Interstitial ordering on the simple cubic lattice, with a hard core, V₃ and V₄

The infinite simple cubic lattice consists of the integer points (x, y, z), with metric R² = x² + y² + z². Each site has an occupation n = 0 or 1, and H = Σ V nᵢnⱼ, counting each pair once, with couplings labelled by symmetry class. No two particles may form a pair of class 1 or 2. The particles model guest atoms in the tetrahedral holes of an fcc metal, ignoring any lower symmetry of the host.

class | R² | example | pairs per site
1 | 1 | (0,0,0) to (1,0,0) | 3
2 | 2 | (0,0,0) to (1,1,0) | 6
3 | 3 | (0,0,0) to (1,1,1) | 4
4 | 4 | (0,0,0) to (2,0,0) | 3

Bound the least energy per site E₀ at each filling θ from 0 to close packing, for (V₃, V₄) = (20, −7), (6, 5) and (5, 2).

With spatial averages θ = ⟨n⟩ and P = ⟨nᵢnⱼ⟩, the energy per site is E = 4V₃P₃ + 3V₄P₄. An inequality that holds in every state of a small cluster can be averaged over all the cluster's symmetry images. That makes it a linear constraint on these moments in any configuration, periodic or not. Below, a, b, c, … are the values on a cluster's sites, in order, and brackets give the classes of their pairs. Coexisting domains of two structures attain the chord between their points (θ, E). Kanamori's method proves a chord to be E₀ by writing E minus the chord as a sum of nonnegative terms.

For (20, −7), E = 80P₃ − 21P₄. A search of periodic cells suggests these structures, with moments (θ, P₃, P₄):
I: the empty lattice; (0, 0, 0); E = 0
II: particles only at (0,0,0), with periods (2,0,0), (0,2,0), (0,0,2) (8-site cell); (1/8, 0, 1/8); E = −21/8
III: particles only at (0,0,0), with periods (1,1,1), (1,−1,1), (−1,1,1) (4-site cell); (1/4, 1/4, 1/4); E = 59/4

On the pair a (0,0,0), b (2,0,0) [in class 4], L₁ = ⟨b(1−a)⟩ = θ − P₄ ≥ 0.
Chord I–II is exact, as E + 21θ = 21L₁ + 80P₃ ≥ 0.
On the cube a (0,0,0), b (1,0,0), c (0,1,0), d (1,1,0), e (0,0,1), f (1,0,1), g (0,1,1), k (1,1,1) [ab, ac, ad, ae, af, ag, bc, bd, be, bf, bk, cd, ce, cg, ck, df, dg, dk, ef, eg, ek, fg, fk, gk excluded; ak, bg, cf, de in class 3], the integer N = a+b+c+d+e+f+g+k has ⟨N⟩ = 8θ and ⟨N²⟩ = 8θ + 8P₃, so (N−1)(N−2) ≥ 0 gives L₂ = 1 − 8θ + 4P₃ ≥ 0.
Chord II–III is exact, as E − (139θ − 20) = 21L₁ + 20L₂ ≥ 0.
On (0,0,0), (2,0,0), (1,1,1) [ac, bc in 3; ab in 4], (a+b−c)(a+b−c−1) ≥ 0 gives L₃ = θ − 2P₃ + P₄ ≥ 0.
Also 1/4 − θ = (1/2)L₁ + (1/4)L₂ + (1/2)L₃, so III is close-packed.

So at chemical potential μ the ground state has θ = 1/8 for −21 < μ < 139. A linear program at fixed θ also bounds E₀, starting from the range that the one-site moment leaves each term alone (Fréchet's inequalities). The table gives its bound at the θ of II and III as larger clusters are admitted, and the worst gap there, relative to |E| = 59/4 of III.

θ | 1/8 | 1/4 | gap
each term alone (Fréchet) | −21/8 | −21/4 | 136%
plus L on ≤ 3 sites | −21/8 | −21/4 | 136%
plus L on ≤ 8 sites | −21/8 | 59/4 | 0

For (6, 5), E = 24P₃ + 15P₄. The candidates are:
I: θ = 0, E = 0
IV: particles only where 4x − y − 2z ≡ 0 mod 9 (9-site cell); (1/9, 0, 0); E = 0
V: particles only where 3x + y + 2z ≡ 0 mod 7 (7-site cell); (1/7, 1/28, 0); E = 6/7
III: θ = 1/4, E = 39/4

Chord I–IV is exact, as E = 24P₃ + 15P₄ ≥ 0.
On a (0,0,−1), b (1,0,−1), c (0,−1,0), d (1,−1,0), e (0,0,0), f (1,0,0), g (2,0,0), k (0,1,0), l (1,1,0), m (0,0,1), o (1,0,1), add these lines, whose means follow the arrows:
  g − (a + b + c + d + e + f + k + l + m + o) → −9θ
  ad + al + bc + bk + co + dm + ko + lm → 8P₃
  2(am + ck) + bo + dl − eg → 5P₄
  ao + bm + cl + dk − (ag + cg + gk + gm) → 0, in a further class 5, with R² = 5
Over 45 allowed states the least sum is −1, so L₄ = 1 − 9θ + 8P₃ + 5P₄ ≥ 0.
Chord IV–V is exact, as E − (27θ − 3) = 3L₄ ≥ 0.
On the centred octahedron a (0,0,−1), b (0,−1,0), c (−1,0,0), d (0,0,0), e (1,0,0), f (0,1,0), g (0,0,1) [ab, ac, ad, ae, af, bc, bd, be, bg, cd, cf, cg, de, df, dg, ef, eg, fg excluded; ag, bf, ce in 4], N = a+b+c+d+e+f+g has ⟨N⟩ = 7θ and ⟨N²⟩ = 7θ + 6P₄, so (N−1)(N−2) ≥ 0 gives L₅ = 1 − 7θ + 3P₄ ≥ 0.
Chord V–III is exact, as E − (83θ − 11) = 6L₂ + 5L₅ ≥ 0.
So θ = 1/9 for 0 < μ < 27 and θ = 1/7 for 27 < μ < 83. At θ = 1/4 the linear program's bound, with Fréchet's inequalities always kept, drops from 39/4 to 15/4 without L₂. No other single L matters there.

For (5, 2), E = 20P₃ + 6P₄. The candidates are:
I: θ = 0, E = 0
IV: θ = 1/9, E = 0
VI: particles only at (0,0,0), (2,1,0), (2,3,0), (0,2,1), (1,0,2), (3,0,2), (2,2,2), (0,2,3), with periods (4,0,0), (0,4,0), (0,0,4) (64-site cell); (1/8, 0, 1/32); E = 3/16
V: θ = 1/7, E = 5/7
III: θ = 1/4, E = 13/2

Chord I–IV is exact, as E = 20P₃ + 6P₄ ≥ 0.
On a cluster of 25 sites, optimized weights (not listed), checked on all 1,723 allowed states, give L₆ = 1 − 9θ + 8P₃ + 4P₄ ≥ 0.
Chord IV–VI is exact, as E − ((27/2)θ − 3/2) = (3/2)L₆ + 8P₃ ≥ 0.
Chord VI–V is exact, as E − ((59/2)θ − 7/2) = 2L₂ + (3/2)L₆ ≥ 0.
Chord V–III is exact, as E − (54θ − 7) = 5L₂ + 2L₅ ≥ 0.
So θ = 1/9 for 0 < μ < 27/2, θ = 1/8 for 27/2 < μ < 59/2 and θ = 1/7 for 59/2 < μ < 54. At θ = 1/4 the linear program's bound drops from 13/2 to 17/8 without L₂. No other single L matters there.

The searches whose results were kept took 0.5 s, with candidate clusters and inequalities already listed.